Free energy of a spin-1/2 Heisenberg cluster of seven sites

Quantum spins a, b, c, d, e, f, g of size 1/2 have H = ΣJ S·S′ = 2 (a·d + a·e + d·e) + b·c + b·d + b·e + b·f + b·g. With ħ and Boltzmann's constant 1, bound F = −T ln Z at T = 1.

Bounds are rounded outwards (lower ones down, upper ones up), and the gaps between them come from the printed numbers.

There are 2⁷ = 128 states. With X = S(S + 1) = 3/4, the means mₙ of Hⁿ over them are m₁ = 0, m₂ = ΣJ²XX′/3 = (3×4×(3/4)² + 5×(3/4)²)/3 = 51/16 and, with two triangles, ade and bde, m₃ = (2/3)ΣΠ(JX) − ΣJ³XX′/6 = (2/3)(27/8 + 27/32) − (261/16)/6 = 3/32. Exact integer traces give the next ones as 4653/256, −1125/256, 506751/4096, −611919/8192.

Adding angular momenta, 2 (a·d + a·e + d·e) ≥ −3/2 and b·(c + d + e + f + g) ≥ −7/4, so H ≥ −13/4. Parallel spins give the ceiling 11/4.

Z/128 is the mean over the spectrum of φ(x) = exp(−x), whose derivatives alternate in sign. A Gauss, Radau or Lobatto rule replaces the spectrum by a few weighted nodes with the same first K moments. It fixes none, one or both of those two ends as nodes, and the others are the roots of an orthogonal polynomial. By Hermite's remainder it overestimates Z if it has a node at −13/4, and otherwise underestimates it.
K = 2: Radau gives (51/220) φ(−13/4) + (169/220) φ(51/52) ≈ 5.979 + 0.288, so F ≥ −6.688.
   Radau gives (121/172) φ(−51/44) + (51/172) φ(11/4) ≈ 2.242 + 0.019, so F ≤ −5.667.
K = 3: Lobatto gives (73/544) φ(−13/4) + 0.6390 φ(−27/92) + (127/560) φ(11/4) ≈ 3.461 + 0.857 + 0.014, so F ≥ −6.319.
   Gauss, from the roots of 272x² − 8x − 867, gives 0.5041 φ((1 − 2√3685)/68) + 0.4959 φ((1 + 2√3685)/68) ≈ 2.962 + 0.082, so F ≤ −5.965.
K = 4: Radau, from the roots of 4064x² − 4564x − 8595, gives 0.088662 φ(−13/4) + 0.52738 φ(−0.9974) + 0.38396 φ(2.120) ≈ 2.287 + 1.430 + 0.046, so F ≥ −6.178.
   Radau, from the roots of 2336x² + 3692x − 3087, gives 0.35228 φ(−2.1852) + 0.4715 φ(0.6047) + 0.1762 φ(11/4) ≈ 3.133 + 0.258 + 0.011, so F ≤ −6.076.
K = 5: Lobatto, from the roots of 9588x² + 827x − 16875, gives 0.06956 φ(−13/4) + 0.44125 φ(−1.3705) + 0.3510 φ(1.284) + 0.1382 φ(11/4) ≈ 1.794 + 1.737 + 0.097 + 0.009, so F ≥ −6.144.
   Gauss, from the roots of x³ + 0.65244x² − 5.7214x − 2.1734, gives 0.22133 φ(−2.5574) + 0.4556 φ(−0.3731) + 0.3231 φ(2.278) ≈ 2.856 + 0.662 + 0.033, so F ≤ −6.119.
K = 6: Radau, from the roots of x³ − 0.75733x² − 4.1382x + 0.80814, gives 0.053869 φ(−13/4) + 0.31421 φ(−1.7965) + 0.34696 φ(0.1903) + 0.28496 φ(2.364) ≈ 1.389 + 1.894 + 0.287 + 0.027, so F ≥ −6.133.
   Radau, from the roots of x³ + 1.7934x² − 3.9182x − 3.6812, gives 0.1670 φ(−2.734) + 0.43453 φ(−0.78173) + 0.2915 φ(1.722) + 0.1070 φ(11/4) ≈ 2.571 + 0.950 + 0.052 + 0.007, so F ≤ −6.127.

Twenty traces took <0.01 s. Gaps are relative to −T ln 128 − F, which is 1.28 at the last row's midpoint.
K | F ≥ | F ≤ | gap
6 | −6.1322 | −6.1271 | 0.40%
7 | −6.12970 | −6.12880 | 0.070%
8 | −6.12926 | −6.12911 | 0.012%
9 | −6.129175 | −6.129155 | 0.0016%
10 | −6.1291696 | −6.1291672 | 0.00019%
11 | −6.12916854 | −6.12916825 | 2.3×10⁻⁵%
For the lower bound at K = 6, the bond-by-bond floor −33/4 gives −6.1768, and the floor −3.16 from a certified diagonalization gives −6.1317.

The susceptibility has χT = tr M²e^(−H/T)/Z, with M = ΣSᶻ. The same rules bound that trace, on the spectrum weighted by M², and it is divided by the opposite bound on Z. The mean of M² over all states is ΣX/3 = 7/4, that of M²H is (2/9)ΣJXX′ = 11/8, and higher powers of H give 409/64, 619/64, 40131/1024, 120681/2048. With K = 12:
T | F ≥ | F ≤ | χT ≥ | χT ≤
4 | −19.799 | −19.798 | 1.439 | 1.440
2 | −10.445 | −10.444 | 1.210 | 1.211
1 | −6.130 | −6.129 | 0.962 | 0.963
1/2 | −4.317 | −4.316 | 0.884 | 0.885
1/4 | −3.608 | −3.605 | 1.03 | 1.05